Moment hierarchy for the spin-1/2 Heisenberg model on the kagome lattice with bonds across the hexagons, J = (−0.5, 1)

Spins 1/2 sit on the infinite kagome lattice with bonds across the hexagons. Its 2D cell has three sites (A1 to A3), and A2(0,1) is A2 shifted by (0,1) cells. Each cell's nine bonds form two symmetry classes:
class 1, J₁ = −0.5: A1–A2, A1–A2(0,1), A1–A3, A1–A3(−1,1), A2–A3, A2–A3(−1,0) (making a connected net)
class 2, J₂ = 1: A1–A1(1,0), A2–A2(1,−1), A3–A3(0,1) (diameters of the hexagons, making chains)
H = Σ J Sᵢ·Sⱼ counts each bond once, with ħ = 1. Bound the ground-state energy per site, e.

Bounds and proved ranges are rounded outwards (lower ends down, upper ends up), and a tiny safety margin can shift even round values. Gaps and percentages come from the printed numbers.

Let c₁, c₂ be the means of ⟨S·S⟩ over each class. Then e = −c₁ + c₂. Adding angular momenta shows −c₁ ≥ −1/4 on a bond and 2c₂ ≥ −1 on a two-arm star (A1, A1(1,0), A1(−1,0)). Multiplying by 1 and 0.5 and summing gives e ≥ −0.7500.

Any state bounds e from above. These repeat a unit along the given cell vectors, perhaps with commuting or disjoint gates on top, so that interval arithmetic can evaluate them on the infinite lattice.
optimized unit | repeated by | e ≤
twelve unentangled spins | (2,0) (0,2) | −0.375 + 10⁻⁶
twelve spins with 36 commuting gates exp(−iθSᶻSᶻ), one a bond, in local axes | (2,0) (0,2) | −0.4833
one 16-site and one 8-site cluster | (2,0) (2,−4) | −0.4589
one 16-site and one 8-site cluster joined by four 4-site and four 2-site gates | (2,0) (2,−4) | −0.4935

The matrix ⟨P†Q⟩ over any list of operators is positive semidefinite in every state. A ground state averaged over symmetries keeps its energy, so entries can be equated under translations and 12 point operations, and many vanish or coincide by spin symmetries and time reversal. Optimizing over the remaining entries, or moments, is a semidefinite program, whose dual certificate is verified in interval arithmetic. The list is centred on A1, with 1 included, and reach is the sum of an operator's sites' distances from the centre, in bonds. For example, with A1, A2, A1(1,0) as sites 0 to 2, the matrix's real part, summed over components, includes
P \ Q | S₀ | S₁ | S₂ | iS₀×S₁ | iS₀×S₂
S₀ | 3/4 | c₁ | c₂ | −c₁ | −c₂
S₁ | c₁ | 3/4 | ⟨S₁·S₂⟩ | c₁ | 0
S₂ | c₂ | ⟨S₁·S₂⟩ | 3/4 | 0 | c₂
iS₀×S₁ | −c₁ | c₁ | 0 | 3/8 − (1/2)c₁ | (1/2)⟨S₁·S₂⟩
iS₀×S₂ | −c₂ | 0 | c₂ | (1/2)⟨S₁·S₂⟩ | 3/8 − (1/2)c₂

rung | operators added (how many) | moments | e ≥ | relative gap to −0.4935 | uncertified c₁, c₂ | seconds
1 | Sᵢ to reach 1 (7) | 6 | −1.1251 | 128% | 0.38, −0.75 | <0.1
2 | Sᵢ to reach 3 (53) | 47 | −1.1251 | 128% | 0.38, −0.75 | <0.1
3 | Sᵢ·Sⱼ on bonds to reach 3 (34) | 104 | −0.6925 | 40% | 0.14, −0.55 | <0.1
4 | Sᵢ×Sⱼ on bonds to reach 5 (100) | 470 | −0.5549 | 12% | 0.11, −0.45 | 0.4
5 | rank-2 SᵢSⱼ on bonds to reach 3 (34) | 470 | −0.5549 | 12% | 0.11, −0.45 | 0.5
6 | products of spins two steps apart to reach 2 (93) | 1252 | −0.5491 | 11% | 0.11, −0.44 | 2
7 | three-spin products to reach 2 (60) | 1398 | −0.5456 | 11% | 0.11, −0.44 | 3
8 | Sᵢ to reach 5 (161); Sᵢ·Sⱼ on bonds to reach 9 (356); Sᵢ×Sⱼ on bonds to reach 6 (116); rank-2 SᵢSⱼ on bonds to reach 6 (116); three-spin products to reach 4 (276) | 6923 | −0.5382 | 9.1% | 0.11, −0.43 | 190
Rank 2 is the symmetric traceless part of the tensor product, and pairs two steps apart get all three products. Three-spin products live on connected triples, as Sᵢ(Sⱼ·Sₖ) and Sᵢ·(Sⱼ×Sₖ). The levels of a two-arm star require 2c₂ ≥ −1, but rungs 1, 2 and 3 have −1.50, −1.50 and −1.10. Rung 4 has −0.90.

Starting from rung 7's −0.5456, each group of operators is either dropped or extended by one shell, and the extensions' gains were used to choose rung 8:
operators | e ≥ if dropped | next reach (how many) | moments | e ≥ if extended
Sᵢ | −0.5659 | 4 (99) | 1914 | −0.5435
Sᵢ·Sⱼ on bonds | −0.5456 | 4 (50) | 1465 | −0.5456
Sᵢ×Sⱼ on bonds | −0.5676 | 6 (116) | 1554 | −0.5456
rank-2 SᵢSⱼ on bonds | −0.5456 | 4 (50) | 1465 | −0.5456
products of spins two steps apart | −0.5495 | 3 (189) | 1889 | −0.5453
three-spin products | −0.5491 | 3 (164) | 1641 | −0.5420
Dropping Sᵢ×Sⱼ on bonds costs most, 0.022 or 42% of that rung's gap. Of the extensions that were run, that of three-spin products gains most, 0.0036 or 6.9% of that rung's gap. Adding Sᵢ·Sⱼ on bonds gained 0.4326 at first, but none of that is lost by dropping them now.

Rung 8 raises the −0.7500 worked out above to −0.5382, with a separate certificate that isn't printed. So −0.5382 ≤ e ≤ −0.4935, which is 0.1185 to 0.1632 below the unentangled state's −0.375. Diagonalizing 18 sites with periods (3,−3) (1,1) gives an uncertified −0.4496, which the upper bound rules out for the infinite lattice. Minimizing and maximizing a mean under rung 7 and e ≤ −0.4935 bounds it too.
symmetry-averaged mean | rung 8, uncertified | best trial state | proved range
c₁ | 0.106 | 0.083 | 0.032 to 0.149
c₂ | −0.432 | −0.410 | −0.461 to −0.345
S·S on A1–A2(1,0) (2 steps) | −0.109 | not run | −0.190 to 0.001
S·S on A1–A1(0,1) (2 steps) | 0.001 | not run | −0.081 to 0.064
S·S on A1–A2(0,−1) (3 steps) | 0.083 | not run | −0.140 to 0.226
S·S on A1–A1(1,1) (3 steps) | −0.001 | not run | −0.188 to 0.196
S·S on A1–A1(0,2) (4 steps) | 0.166 | not run | not run

At other values of J₁, rung 7 and a state with commuting gates, its repeating unit and angles chosen afresh for each row, give these bounds, beside the rung's uncertified means:
J₁ | e ≥ | e ≤ | relative gap | c₁ | c₂ | S·S on A1–A2(1,0)
−1.1 | −0.6910 | −0.6063 | 14% | 0.13 | −0.40 | −0.13
−0.9 | −0.6398 | −0.5627 | 14% | 0.13 | −0.41 | −0.13
−0.7 | −0.5910 | −0.5215 | 13% | 0.12 | −0.43 | −0.12
−0.3 | −0.5049 | −0.4486 | 13% | 0.09 | −0.45 | −0.10
−0.1 | −0.4710 | −0.4181 | 13% | 0.07 | −0.46 | −0.07
0.3 | −0.5118 | −0.4530 | 13% | −0.12 | −0.44 | 0.10